Four protons and six neutrons in the 0h11/2 shell with pairing and a quadrupole force: bounds on the lowest T = 1 level

Four protons and six neutrons occupy one j = 11/2 orbit, a finite basis of 24 states. In MeV,
H = −1.5 n₀ − 0.92 n₁ − 0.76 n₂ − 0.53 n₃ − 0.27 n₄ + 0.01 n₅ + 0.26 n₆ + 0.44 n₇ + 0.51 n₈ + 0.4 n₉ + 0.05 n₁₀ − 0.6 n₁₁,
where n_J counts the pairs of angular momentum J = 0, …, 11 (isospin 1 for even J, 0 for odd). The pair energies are those of a quadrupole–quadrupole attraction, rounded, with a further 0.5 MeV of attraction for J = 0. Bound E, the lowest of the 12,542 levels with isospin T = 1 and any total spin I.

After allowing for any numerical error, bounds are rounded outwards (lower ones down, upper ones up), and the certificate's collected terms down. Gaps and percentages come from the printed numbers.

⟨H⟩ depends only on the mean n_J ≥ 0, so minimizing it under any conditions that every state obeys bounds E from below. There are 10·9/2 = 45 pairs, so E ≥ 45·(−1.5) = −67.5. Written as a sum over pairs, T² fixes Y = n₀ + n₂ + n₄ + n₆ + n₈ + n₁₀ at T(T + 1)/2 + 3·10·8/8 = 31. These sum rules give −59.38, at n₀ = 31 and n₁ = 14.

The square of the rank-k multipole operator (k = 1, …, 11) can't be negative. Recoupled into pairs, it is G_k = 10 + 2 Σ R_k(J) n_J ≥ 0, with R_k(J) = −12(−1)^J{11/2 11/2 J; 11/2 11/2 k} (a 6j symbol). The isovector one (k ≥ 1) is G′_k = 30 + 2 (Σ_(J even) − 3 Σ_(J odd)) R_k(J) n_J ≥ 0. The SO(5) quasi-spin Casimir gives n₀ = [(10 − v)(20 − v)/4 + t(t + 1) − 2]/12 at seniority v and reduced isospin t. State counting allows (v, t) = (0, 0), (2, 1), (4, 2), (4, 1) and (6, 3), with n₀ = 4, 3, 7/3, 2 and 2, and seven more, down to 0, so n₀ ≤ 4.

Of these 23 inequalities the minimum violates ten. Each step imposes the violated one that raises the bound most. Only the closest runners-up are named, and bounds come from the unrounded minima.
1. G′₁₁ = 30 − (1352078 n₀ + 3432198 n₁ + 817190 n₂ + 1470942 n₃ + 245157 n₄ + 302841 n₅ + 33649 n₆ + 26565 n₇ + 1771 n₈ + 759 n₉ + 23 n₁₀ + 3 n₁₁)/676039 is −103 there. Imposing G′₁₁ ≥ 0 gives E ≥ −30.87, at n₀ ≈ 11.46, n₄ ≈ 19.54 and n₁₁ = 14. In its place, G₃ (which was −75) would give −33.02, G₁₁ (which was −28) would give −38.12 and G₅ (which was −68) would give −39.02.
2. G₁₁ = 10 − (1352078 n₀ − 1144066 n₁ + 817190 n₂ − 490314 n₃ + 245157 n₄ − 100947 n₅ + 33649 n₆ − 8855 n₇ + 1771 n₈ − 253 n₉ + 23 n₁₀ − n₁₁)/676039 is −20.0 there. Imposing G₁₁ ≥ 0 gives E ≥ −20.54, at n₀ ≈ 2.30, n₁ ≈ 2.95, n₄ ≈ 28.70 and n₁₁ ≈ 11.05. In its place, G′₁ (which was −92) would give −24.53, G′₃ (which was −16) would give −27.23 and n₀ ≤ 4 would give −28.76.
3. G′₁ = 30 − (286 n₀ − 834 n₁ + 262 n₂ − 714 n₃ + 206 n₄ − 498 n₅ + 118 n₆ − 186 n₇ − 2 n₈ + 222 n₉ − 154 n₁₀ + 726 n₁₁)/143 is −54.8 there. Imposing G′₁ ≥ 0 gives E ≥ −19.45, at n₀ ≈ 7.36, n₁ ≈ 2.95, n₄ ≈ 0.747, n₁₀ ≈ 22.89 and n₁₁ ≈ 11.05. In its place, G′₂ (which was −6.3) would give −19.51.
4. G′₂ = 30 + (10010 n₀ − 27510 n₁ + 7562 n₂ − 15990 n₃ + 2690 n₄ + 210 n₅ − 2590 n₆ + 13314 n₇ − 5110 n₈ + 12090 n₉ − 550 n₁₀ − 18150 n₁₁)/5005 is −13.7 there. Imposing G′₂ ≥ 0 gives E ≥ −18.75, at n₀ ≈ 3.90, n₃ ≈ 6.89, n₄ ≈ 19.84, n₅ ≈ 0.0345, n₁₀ ≈ 7.26 and n₁₁ ≈ 7.08. In its place, n₀ ≤ 4 would give −18.78.
5. G₁ = 10 − (286 n₀ + 278 n₁ + 262 n₂ + 238 n₃ + 206 n₄ + 166 n₅ + 118 n₆ + 62 n₇ − 2 n₈ − 74 n₉ − 154 n₁₀ − 242 n₁₁)/143 is −18.1 there. Imposing G₁ ≥ 0 gives E ≥ −18.19, at n₀ ≈ 5.16, n₁ ≈ 1.57, n₃ ≈ 3.22, n₄ ≈ 12.92, n₇ ≈ 1.03, n₁₀ ≈ 12.93 and n₁₁ ≈ 8.18. In its place, G₄ (which was −6.2) would give −18.30.
6. G₃ = 10 − (6006 n₀ + 4998 n₁ + 3198 n₂ + 1006 n₃ − 1058 n₄ − 2450 n₅ − 2730 n₆ − 1722 n₇ + 294 n₈ + 2358 n₉ + 2574 n₁₀ − 2178 n₁₁)/3003 is −4.0 there. Imposing G₃ ≥ 0 gives E ≥ −17.19, at n₀ ≈ 4.44, n₁ ≈ 0.591, n₃ ≈ 3.68, n₄ ≈ 13.79, n₅ ≈ 1.47, n₁₀ ≈ 12.77 and n₁₁ ≈ 8.26. In its place, G₇ (which was −7.3) would give −17.83.
7. G₇ = 10 − (461890 n₀ + 100130 n₁ − 204782 n₂ − 132430 n₃ + 127585 n₄ + 135185 n₅ − 114855 n₆ − 107031 n₇ + 182055 n₈ − 102985 n₉ + 27775 n₁₀ − 3025 n₁₁)/230945 is −6.9 there. Imposing G₇ ≥ 0 gives E ≥ −16.65, at n₀ ≈ 2.993, n₂ ≈ 2.492, n₃ ≈ 4.772, n₄ ≈ 12.681, n₅ ≈ 0.9137, n₇ ≈ 0.03198, n₁₀ ≈ 12.833 and n₁₁ ≈ 8.282. In its place, G₄ (which was −3.8) would give −16.82.
8. G₄ = 10 + (6006 n₀ + 4326 n₁ + 1614 n₂ − 1058 n₃ − 2593 n₄ − 2345 n₅ − 525 n₆ + 1659 n₇ + 2373 n₈ + 333 n₉ − 2871 n₁₀ + 1089 n₁₁)/3003 is −5.27 there. Imposing G₄ ≥ 0 gives E ≥ −16.07, at n₀ ≈ 4.10, n₁ ≈ 0.369, n₂ ≈ 1.46, n₃ ≈ 4.56, n₄ ≈ 10.63, n₆ ≈ 2.50, n₇ ≈ 0.957, n₁₀ ≈ 12.31 and n₁₁ ≈ 8.11. In its place, G′₃ (which was −0.69) would give −16.60.
9. G₉ = 10 − (646646 n₀ − 167314 n₁ − 260338 n₂ + 253878 n₃ + 35853 n₄ − 249375 n₅ + 250705 n₆ − 144179 n₇ + 53767 n₈ − 12973 n₉ + 1859 n₁₀ − 121 n₁₁)/323323 is −3.17 there. Imposing G₉ ≥ 0 gives E ≥ −16.04, at n₀ ≈ 3.74, n₁ ≈ 0.801, n₂ ≈ 2.27, n₃ ≈ 3.44, n₄ ≈ 10.10, n₅ ≈ 1.14, n₆ ≈ 2.53, n₇ ≈ 0.462, n₁₀ ≈ 12.35 and n₁₁ ≈ 8.16. In its place, n₀ ≤ 4 would give −16.06.
Now all 23 hold, and G′₁₁ is no longer tight. For a certificate, subtract the conditions with rounded multipliers, collect terms, and give all 45 pairs the lowest coefficient:
H ≥ H − 0.3157 G₁₁ − 0.09137 G′₁ − 0.1389 G′₂ − 0.2029 G₁ − 0.395 G₃ − 0.09751 G₇ − 0.1188 G₄ − 0.01127 G₉ − 0.5191 (Y − 31)
≥ −2.2278 − 0.3070 n₀ − 0.3066 n₁ − 0.3070 n₂ − 0.3067 n₃ − 0.3069 n₄ − 0.3068 n₅ − 0.3068 n₆ − 0.3069 n₇ + 0.1529 n₈ + 0.3542 n₉ − 0.3068 n₁₀ − 0.3067 n₁₁
≥ −2.2278 − 45·0.3070 ≥ −16.05. The unrounded certificate, which isn't printed, proves the stronger −16.04.
Leaving out one group at a time, the linear program falls to −19.54 without the odd-rank G_k, to −19.18 without the G′_k and to −16.60 without the even-rank G_k, and can spare seniority.

Trial states in this sector bound E from above. The one of seniority 0, with n_J ≈ 4.00, 0.54, 2.08, 1.26, 3.74, 1.97, 5.40, 2.69, 7.06, 3.41, 8.72, 4.13, gives E ≤ −4.21. The best T = 1 vector in 20,826 determinants (1 s), with n_J ≈ 2.12, 1.11, 4.09, 1.75, 6.03, 1.90, 4.87, 1.14, 3.99, 1.89, 9.90, 6.21, gives E ≤ −8.52. The best vector's excess of 7.53 MeV over −16.05 comes from the certificate's terms (multiplier times value in the unrounded state), led by 0.4599·3.99 for n₈ (24%), 0.1389·9.46 for G′₂ (17%), 0.6612·1.89 for n₉ (17%), 0.1188·6.67 for G₄ (11%) and 0.395·1.87 for G₃ (10%).

For O of the form a†a†a† (T1) or a†a†a (T2), the three-body terms of O†O + OO† ≥ 0 cancel, which leaves 61 matrix conditions on the n_J, of size ≤ 12. Step 9 violates 35, above all T2 at rank 7/2 and isospin 1/2. That one implies 2 n₀ + 9 n₁ + 21 n₂ + 2 n₃ + 6 n₄ − 10 n₅ + 15 n₆ + 17 n₇ + 12 n₈ + 84 n₉ − 20 n₁₀ − 23 n₁₁ ≥ 0, where step 9 has −270, and this cut alone gives −13.08. With all 61, a minimum (uncertified) has n_J ≈ 2.21, 1.16, 3.96, 1.84, 6.73, 1.94, 4.62, 0.77, 3.21, 1.75, 10.27, 6.54.
conditions | E ≥ | gap | time
sum rules | −59.38 | 510% | <1 ms
linear program | −16.04 | 75% | 6 ms
+ T1 | −12.04 | 35% | 50 ms
+ T2 | −9.70 | 12% | 0.1 s
Gaps to the upper bound are shares of the 9.97 MeV of binding below 1.45, the mean energy of all T = 1 states. So −9.70 ≤ E ≤ −8.52 MeV, with the lower bound from the T2 row, whose own certificate isn't printed.

For 10 nucleons, each isospin has its own value of Y, and so its own two lower bounds and upper bound:
T | levels | linear program | + T1, T2 | E ≤
0 | 7,334 | −16.26 | −10.27 | −7.99
1 | 12,542 | −16.04 | −9.70 | −8.52
2 | 6,594 | −14.30 | −8.24 | −5.25
3 | 1,532 | −11.83 | −6.04 | −4.01
4 | 152 | −6.62 | −3.10 | 0.42
5 | 6 | 1.03 | 1.73 | 2.09
The best trial state has T = 1, but these figures don't exclude T = 0 as the lowest.